A particle in a polyiamond of 36 triangles

▲A ·· ▲B ·· ·· ·· ▲C ·· ▲D ·· ··
▼E ▲F ▼G ▲H ▼I ▲J ▼K ▲L ▼M ▲N ▼O
·· ▼P ▲Q ▼R ▲S ▼T ▲U ▼V ▲W ▼X ··
·· ·· ▼Y ▲Z ▼a ▲b ▼c ▲d ▼e ▲f ··
·· ·· ·· ▼g ·· ·· ·· ▼h ▲i ▼j ··

These equilateral triangles of side 1 are joined along their common edges. Bound the lowest eigenvalue λ₁ of the continuum −∇² with hard walls. Where is the particle?

Bounds are rounded outwards (lower ones down, upper ones up), and the tabulated levels μ are rounded down. Gaps come from the printed bounds.

The area is 9√3, so Faber–Krahn gives λ₁ ≥ 1.165. Along the three lattice directions, chord lengths ℓ are at most (6, 4, 4) in J, K and L; (5, 4, 4) in S, T, U, V and W; (4, 4, 4) in Z, a, b, c, d and e. Each chord costs at least π²/ℓ², |∇ψ|² is 2/3 of the three squared derivatives' sum, and no triangle, listed or not, has a smaller Σ1/ℓ² than the first, so λ₁ ≥ (2π²/3)(1/36 + 1/16 + 1/16) ≥ 1.005.

Crouzeix–Raviart functions are linear on each triangle and match only at edge midpoints. Their lowest level μ obeys μu = 16u − 4s, where s sums u over the other edges of an edge's two triangles. By Collatz–Wielandt, the largest s/u for any positive u on the 43 inner edges bounds μ from below:

edge | u | s | s/u ≤
AE | 4 | 13 | 3.250
BG | 17 | 23 + 36 = 59 | 3.471
CK | 33 | 60 + 60 = 120 | 3.637
DM | 24 | 52 + 32 = 84 | 3.500
EF | 13 | 4 + 23 + 17 = 44 | 3.385
FG | 23 | 17 + 13 + 17 + 36 = 83 | 3.609
FP | 17 | 13 + 23 + 25 = 61 | 3.589
GH | 36 | 17 + 23 + 38 + 52 = 130 | 3.612
HI | 38 | 36 + 52 + 48 = 136 | 3.579
HR | 52 | 36 + 38 + 47 + 67 = 188 | 3.616
IJ | 48 | 38 + 60 + 76 = 174 | 3.625
JK | 60 | 33 + 48 + 76 + 60 = 217 | 3.617
JT | 76 | 48 + 60 + 81 + 87 = 276 | 3.632
KL | 60 | 33 + 60 + 52 + 72 = 217 | 3.617
LM | 52 | 24 + 60 + 72 + 32 = 188 | 3.616
LV | 72 | 60 + 52 + 83 + 67 = 262 | 3.639
MN | 32 | 24 + 52 + 16 + 24 = 116 | 3.625
NO | 16 | 32 + 24 = 56 | 3.500
NX | 24 | 32 + 16 + 39 = 87 | 3.625
PQ | 25 | 17 + 47 + 27 = 91 | 3.640
QR | 47 | 52 + 25 + 27 + 67 = 171 | 3.639
QY | 27 | 25 + 47 + 24 = 96 | 3.556
RS | 67 | 52 + 47 + 81 + 64 = 244 | 3.642
ST | 81 | 76 + 67 + 64 + 87 = 294 | 3.630
Sa | 64 | 67 + 81 + 41 + 43 = 232 | 3.625
TU | 87 | 76 + 81 + 83 + 75 = 315 | 3.621
UV | 83 | 72 + 87 + 75 + 67 = 301 | 3.627
Uc | 75 | 87 + 83 + 48 + 55 = 273 | 3.640
VW | 67 | 72 + 83 + 39 + 50 = 244 | 3.642
WX | 39 | 24 + 67 + 50 = 141 | 3.616
We | 50 | 67 + 39 + 46 + 30 = 182 | 3.640
YZ | 24 | 27 + 41 + 18 = 86 | 3.584
Za | 41 | 64 + 24 + 18 + 43 = 149 | 3.635
Zg | 18 | 24 + 41 = 65 | 3.612
ab | 43 | 64 + 41 + 48 = 153 | 3.559
bc | 48 | 75 + 43 + 55 = 173 | 3.605
cd | 55 | 75 + 48 + 46 + 31 = 200 | 3.637
de | 46 | 50 + 55 + 31 + 30 = 166 | 3.609
dh | 31 | 55 + 46 + 11 = 112 | 3.613
ef | 30 | 50 + 46 + 10 = 106 | 3.534
fj | 10 | 30 + 6 = 36 | 3.600
hi | 11 | 31 + 6 = 37 | 3.364
ij | 6 | 10 + 11 = 21 | 3.500

So μ ≥ 16 − 4×244/67 = 96/67, from RS and VW. Liu's bound 1/λ₁ ≤ 1/μ + (0.1893h)² allows for what such functions miss on triangles of side h. With h = 1 it gives λ₁ ≥ 1.362. From above, take a continuous piecewise linear ψ with these values on the lattice with h = 1/2, where dots lie on the wall:

     ·       ·               ·       ·
   ·   ·   ·   ·           ·   ·   ·   ·
 ·   0   ·   2   ·   ·   ·   4   ·   2   ·   ·   ·
   ·   2   4   7   8  10  11  10   8   5   2   ·
     ·   4   8  13  16  17  17  15  10   4   ·
       ·   6  12  16  19  20  18  14   7   ·
         ·   7  12  16  17  17  15   9   ·
           ·   6   9  10  10  11   9   5   ·
             ·   3   ·   ·   ·   5   5   2   ·
               ·   ·           ·   2   2   ·
                 ·               ·   ·   ·

With Σψ² = 5709 and Σψψ′ = 15190 over neighbouring pairs, λ₁ ≤ 32(17127 − 15190)/(17127 + 15190) ≤ 1.918. On finer meshes, the same two methods give:

h | edges | μ | lower | upper | gap/upper | time
1/2 | 194 | 1.680 | 1.655 | 1.906 | 13% | 10 ms
1/4 | 820 | 1.740 | 1.733 | 1.817 | 4.6% | 20 ms
1/8 | 3368 | 1.761 | 1.759 | 1.789 | 1.7% | 70 ms
1/16 | 13648 | 1.769 | 1.768 | 1.780 | 0.67% | 1.2 s (also bounding λ₂ to λ₅)

Given λ₂ ≥ 3.15 from the last mesh, Lehmann–Goerisch with 3337 quartic functions narrows this to 1.774046 ≤ λ₁ ≤ 1.774093.

From the largest down, the probabilities in the best trial state, and in brackets those of the Crouzeix–Raviart eigenvector at h = 1 (both uncertified), are T 12.1% (10.7%), U 11.8% (10.9%), S 9.6% (8.0%), V 8.9% (9.0%), J 6.3% (6.2%), R 6.1% (4.9%), c 6.0% (5.9%), L 4.9% (6.2%), a 4.7% (4.0%), W 4.0% (4.6%), H 3.2% (2.7%), K 3.2% (4.4%) and the other 24 together 19.2% (22.5%).